The anatomy of a DQG certificate for doublet MgN at 2.3 Å, (7e, 8o)

The bond is stretched from 1.91 to 2.3 Å. H is the Coulomb Hamiltonian of 7 electrons in the 8 natural orbitals of a ²B₂ CASSCF/cc-pVDZ solution, with 6 inner orbitals (4 a₁, 1 b₁, 1 b₂) kept full. This finite model is defined by its integrals in double precision, and its lower bounds say nothing about the continuum.

Orbitals (C2v labels; main atomic weights; outer means beyond the valence shells):
1 (a₁): N 2sσ
2 (b₁): N 2pπ
3 (a₁): σ; Mg 3s 56%, N 2p 39%
4 (b₂): N 2pπ
5 (a₁): σ*; N 2p 55%, Mg 3s 33%
6 (b₁): π*; Mg 3p 66%, N 2p 11%, non-valence 23%
7 (a₁): σ on Mg; Mg 3p 58%, non-valence 31%
8 (b₂): outer N pπ

The determinant Φ with occupations |22210000⟩ and unpaired spins up lies at −253.8382 hartree. E is H's lowest doublet eigenvalue, in millihartree (mEh) from there, and −E will be called the correlation energy. Which spin and symmetry blocks of the D, Q and G conditions carry the lower bound, and which squares hold its slack?

Energy bounds are rounded outwards (lower ones down, upper ones up). The gaps and percentages that follow come from the printed numbers, except the channels' shares in Φ and Ψ, which are rounded to add up to 100%.

⟨H⟩ is linear in the one- and two-electron density matrices (the moments), so its minimum under conditions that every state obeys is a lower bound, here certified in interval arithmetic. The minimizing moments are called the optimum. With annihilators a, occupations n = a†a and their total N, ⟨B†B⟩ ≥ 0 for any linear combination B of monomials aa (D), a†a† (Q) or a†a (G). For aaa (T1) or a†aa (T2), the three-electron terms cancel in ⟨B†B + BB†⟩ ≥ 0. T2′ is ⟨B†B + CC†⟩ ≥ 0, where C is of type a†aa and B adds single annihilators to it. The moments are averaged over the doublet (Φ's and Ψ's below, too), and obey the sum rules ⟨S²⟩ = 3/4 and ⟨X(N − 7)⟩ = 0 for X = 1 or a†a. So the 7 electrons form 15/2 singlet and 27/2 triplet pairs, and the 9 holes 12 and 24. The singlet operators are P(p,q) = (a_p↑a_q↓ + a_q↑a_p↓)/√2, P(p,p) = a_p↑a_p↓ and C(p,q) = (a†_p↑a_q↑ + a†_p↓a_q↓)/√2, and the triplets are represented by R(p,q) = a_p↑a_q↑ and M(p,q) = a†_p↑a_q↓. Each condition thus splits into a singlet and a triplet channel, which are matrices with a row for each operator.

Full CI (588 ²B₂ functions) gives a state Ψ with the leading weights |22210000⟩ 0.693, |22012000⟩ 0.140, |22111000⟩ 0.102, |21111100⟩ 0.016, |20210200⟩ 0.0088, |21210100⟩ 0.0050 and occupations 1.981, 1.931, 1.569, 0.991, 0.431, 0.068, 0.018, 0.012. Another doublet lies only about 12 mEh higher, so an optimum may resemble a mixture of states more than Ψ. Ψ proves E ≤ −159.56 and is numerically exact, so a lower bound's gap to that is its own slack. DQG gives E ≥ −204.4 in 0.09 s, a gap of 44.84 mEh, or 28% of the correlation energy.

The multipliers found write H − L = Σ w B†B, with L the bound and w ≥ 0 in mEh, up to the sum rules and the spin average. So in Φ the squares add up to −L = 204.4 mEh. These are the largest, with the leading terms of each normalized B (all such details are uncertified).
block | terms of B that annihilate Φ | its other terms | w | ⟨B†B⟩ in Φ | product
G singlet A₁ | 0.48 C(4,8) − 0.46 C(1,7) + 0.43 C(2,6) + … | −0.22 C(5,3) − 0.18 C(3,3) + 0.17 C(6,2) + 0.13 C(8,4) + 0.12 C(4,4) + … | 1191 | 0.092 | 110
Q singlet A₁ | 0.79 P†(1,1) − 0.30 P†(1,3) + 0.26 P†(4,4) + … | 0.14 P†(5,5) + 0.09 P†(4,8) + 0.07 P†(6,6) + 0.05 P†(5,7) + 0.04 P†(7,7) + … | 495 | 0.032 | 15.8
Q singlet A₁ | 0.72 P†(3,5) + 0.58 P†(3,3) + 0.14 P†(1,7) + … | 0.30 P†(5,5) + … | 147 | 0.091 | 13.4
G triplet A₁ | 0.54 M(1,1) + 0.49 M(7,7) + 0.38 M(8,8) + … | 0.13 M(4,4) − 0.08 M(5,3) + 0.03 M(6,2) + … | 605 | 0.016 | 9.68
That is 73% of the sum.

In Ψ they add up to the gap, and the bound would be exact if every B annihilated Ψ. These are the largest there.
block | terms of B that annihilate Φ | its other terms | w | ⟨B†B⟩ in Ψ | product
G singlet A₁ | 0.48 C(4,8) − 0.46 C(1,7) + 0.43 C(2,6) + … | −0.22 C(5,3) − 0.18 C(3,3) + 0.17 C(6,2) + 0.13 C(8,4) + 0.12 C(4,4) + … | 1191 | 0.0049 | 5.84
G triplet A₁ | 0.54 M(1,1) + 0.49 M(7,7) + 0.38 M(8,8) + … | 0.13 M(4,4) − 0.08 M(5,3) + 0.03 M(6,2) + … | 605 | 0.0074 | 4.48
G triplet A₁ | 0.59 M(1,1) − 0.57 M(1,7) − 0.31 M(8,8) + … | −0.04 M(5,3) − 0.03 M(8,4) + 0.03 M(7,3) + 0.03 M(5,1) + 0.02 M(7,1) + … | 442 | 0.0056 | 2.48
Q singlet A₁ | 0.79 P†(1,1) − 0.30 P†(1,3) + 0.26 P†(4,4) + … | 0.14 P†(5,5) + 0.09 P†(4,8) + 0.07 P†(6,6) + 0.05 P†(5,7) + 0.04 P†(7,7) + … | 495 | 0.0044 | 2.18
That is 33% of the sum.

Each channel's share of those two sums, over all its squares before rounding, and the bound without it:
channel | rows | in Φ | in Ψ | E ≥ without it | factor on the gap
D singlet | 36 | 8% | 9% | −213.3 | ×1.20
D triplet | 28 | < 1% | 12% | −214.2 | ×1.22
Q singlet | 36 | 20% | 15% | −254.4 | ×2.12
Q triplet | 28 | < 1% | < 1% | −204.4 | ×1.00
G singlet | 64 | 63% | 36% | −943 | ×17.5
G triplet | 64 | 9% | 28% | −231.5 | ×1.60

Without the G singlet, the optimum violates G, for example on orbitals 1 [N 2sσ], 2 [N 2pπ], 3 [σ], 6 [π*] and 7 [σ on Mg]. Take B₁ = a†₆↑a₂↑, B₂ = a†₁↑a₇↑ and B₃ = a†₁↑a₃↑.
rounded mean of | Ψ | optimum
B₁†B₁ = n₂↑(1−n₆↑) = n₂↑ − n₂↑n₆↑ | 0.960 | 0.658
B₂†B₂ = (1−n₁↑)n₇↑ = n₇↑ − n₁↑n₇↑ | 0.006 | 0.120
B₃†B₃ = (1−n₁↑)n₃↑ = n₃↑ − n₁↑n₃↑ | 0.007 | 0.022
B₁†B₂ = a†₂↑a₆↑a†₁↑a₇↑ = −a†₁↑a†₂↑a₇↑a₆↑ | 0.020 | 0.242
B₁†B₃ = a†₂↑a₆↑a†₁↑a₃↑ = a†₁↑a†₂↑a₆↑a₃↑ | 0.004 | 0.107
B₂†B₃ = (1 − n₁↑)a†₇↑a₃↑ | 0.001 | −0.050
For B = B₁ − 2B₂ − 2B₃, the last column gives ⟨B†B⟩ = 0.658 + 4×0.120 + 4×0.022 − 4×0.242 − 4×0.107 − 8×0.050 = −0.570, against 0.924 in Ψ.

Without the Q singlet, the optimum violates Q, for example on orbital 2 [N 2pπ]. For B = a†₂↑a†₂↓, B†B = (1−n₂↑)(1−n₂↓) = 1 − n₂↑ − n₂↓ + n₂↑n₂↓ has the mean 0.017 in Ψ, but −0.076 in that optimum.

Without the G triplet, the optimum violates G, for example on orbital 1 [N 2sσ]. For B = a†₁↑a₁↓, B†B = (1−n₁↑)n₁↓ = n₁↓ − n₁↑n₁↓ has the mean 0.006 in Ψ, but −0.044 in that optimum.

Without the D triplet, the optimum violates D, for example on orbitals 2 [N 2pπ] and 6 [π*]. For B = a₆↑a₂↑, B†B = n₂↑n₆↑ has the mean 0.006 in Ψ, but −0.016 in that optimum.

Without the D singlet, the optimum violates D, for example on orbitals 3 [σ], 5 [σ*] and 6 [π*]. Take B₁ = a₃↓a₃↑, B₂ = a₅↓a₅↑ and B₃ = a₆↓a₆↑.
rounded mean of | Ψ | optimum
B₁†B₁ = n₃↑n₃↓ | 0.720 | 0.781
B₂†B₂ = n₅↑n₅↓ | 0.152 | 0.095
B₃†B₃ = n₆↑n₆↓ | 0.016 | 0.008
B₁†B₂ = a†₃↑a†₃↓a₅↓a₅↑ | −0.326 | −0.285
B₁†B₃ = a†₃↑a†₃↓a₆↓a₆↑ | −0.018 | −0.077
B₂†B₃ = a†₅↑a†₅↓a₆↓a₆↑ | 0.010 | −0.023
For B = B₁ + 2B₂ + 2B₃, the last column gives ⟨B†B⟩ = 0.781 + 4×0.095 + 4×0.008 − 4×0.285 − 4×0.077 − 8×0.023 = −0.439, against 0.096 in Ψ.

Dropping a single symmetry block of G gives these lower bounds, and factors on the gap.
symmetry | rows | singlet | triplet
A₁ | 24 | −926 (×17.1) | −230.5 (×1.58)
A₂ | 8 | −205.1 (×1.02) | −204.4 (×1.00)
B₁ | 16 | −211.0 (×1.15) | −204.9 (×1.01)
B₂ | 16 | −210.3 (×1.13) | −204.7 (×1.01)

Adding three-index channels to DQG, one at a time:
added | rows | E ≥ | gap closed | seconds
T1 doublet | 168 | −190.9 | 30% | 0.2
T1 quartet | 56 | −202.7 | 3.8% | 0.09
T2′ doublet | 520 | −162.22 | 94% | 1.1
T2′ quartet | 224 | −187.3 | 38% | 0.2
all four | 968 | −162.03 | 94% | 1.3